A ring of 22 squares around 1/2 of a flux quantum

A B C D E ·
F ○ ○ G H I
J ○ ○ K L M
N ○ O P · ·
Q R S T · ·
U V · · · ·

A flux f = 1/2 threads the hole ○, and the lettered unit squares are field-free, with Neumann walls. Bound the lowest eigenvalue λ₁ of the continuum magnetic Laplacian.

Bounds, including those on the difference between two levels, are rounded outwards (lower ones down, upper ones up). Gaps and that difference come from the printed bounds.

For an upper bound, let ψ have constant modulus, and let its phase change only across the strips from the hole to the outside: B, C, F, J and N of length 1; OP, OS and RV of length 2; GHI and KLM of length 3. They cross at right angles in O, and add like resistors, to Σ1/length = 43/6, so λ₁ ≤ π²/(22×43/6) ≤ 0.0626.

From below, split ψ into its means on the squares and a remainder, which costs at least π². That gives 1/λ₁ ≤ 1/a + 1/π², where a is the lowest level of the squares' graph Laplacian, with the phase π on QR and UV. Less 0.0275, that matrix has these Gaussian pivots:

square | neighbours | diagonal | pivot
A | B F | 1.9725 | 1.972
B | A C | 1.9725 | 1.466
C | B D | 1.9725 | 1.290
D | C E G | 2.9725 | 2.197
E | D H | 1.9725 | 1.517
F | A J | 1.9725 | 1.155
G | D H K | 2.9725 | 2.359
H | E G I L | 3.9725 | 2.579
I | H M | 1.9725 | 1.585
J | F N | 1.9725 | 1.088
K | G L P | 2.9725 | 2.391
L | H K M | 2.9725 | 1.806
M | I L | 1.9725 | 0.366
N | J Q | 1.9725 | 1.004
O | P S | 1.9725 | 1.972
P | K O T | 2.9725 | 1.294
Q | N R U | 2.9725 | 1.940
R | Q S V | 2.9725 | 2.457
S | O R T | 2.9725 | 1.891
T | P S | 1.9725 | 0.196
U | Q V | 1.9725 | 1.335
V | R U | 1.9725 | 0.0020

All 22 are positive, so a > 0.0275 and λ₁ ≥ 0.0274. On Crouzeix–Raviart triangles of diameter h:

h | edges | Liu's bound | linear Ritz | gap/Ritz | time
1 | 149 | 0.0294 | 0.0341 | 14% | 20 ms
1/2 | 562 | 0.0306 | 0.0325 | 5.8% | 40 ms
1/4 | 2180 | 0.03118 | 0.03191 | 2.3% | 70 ms
1/8 | 8584 | 0.03138 | 0.03168 | 0.95% | 0.4 s

Given Liu's bound on a higher level, Lehmann–Goerisch with quartic elements encloses two.

f | graph bound | given | λ₁ | λ₂ | strips' bound
1/16 | 0.000579 | λ₃ ≥ 0.219 | 0.0006837 to 0.0006838 | 0.1424 to 0.1425 | 3π²/30272 ≤ 0.000979
1/8 | 0.00230 | λ₃ ≥ 0.231 | 0.002724 to 0.002725 | 0.1312 to 0.1313 | 3π²/7568 ≤ 0.00392
1/4 | 0.00909 | λ₃ ≥ 0.263 | 0.01068 to 0.01069 | 0.1032 to 0.1033 | 3π²/1892 ≤ 0.0157
3/8 | 0.0194 | λ₃ ≥ 0.291 | 0.02271 to 0.02272 | 0.07746 to 0.07748 | 27π²/7568 ≤ 0.0353
7/16 | 0.0247 | λ₃ ≥ 0.299 | 0.02869 to 0.02870 | 0.06791 to 0.06792 | 147π²/30272 ≤ 0.0480
1/2 | 0.0274 | λ₃ ≥ 0.302 | 0.03153 to 0.03154 | 0.06387 to 0.06388 | 3π²/473 ≤ 0.0626

At f = 1/2 they avoid crossing by 0.0323 to 0.0324, and the lower quartic state has these probabilities, in percent and uncertified:

0.5 1.5 3.3 5.3 6.3   ·
0.1   ○   ○ 6.2 6.8 7.3
0.3   ○   ○ 6.7 7.1 7.4
1.5   ○ 6.1 6.5   ·   ·
3.1 4.2 5.6 6.2   ·   ·
3.8 4.2   ·   ·   ·   ·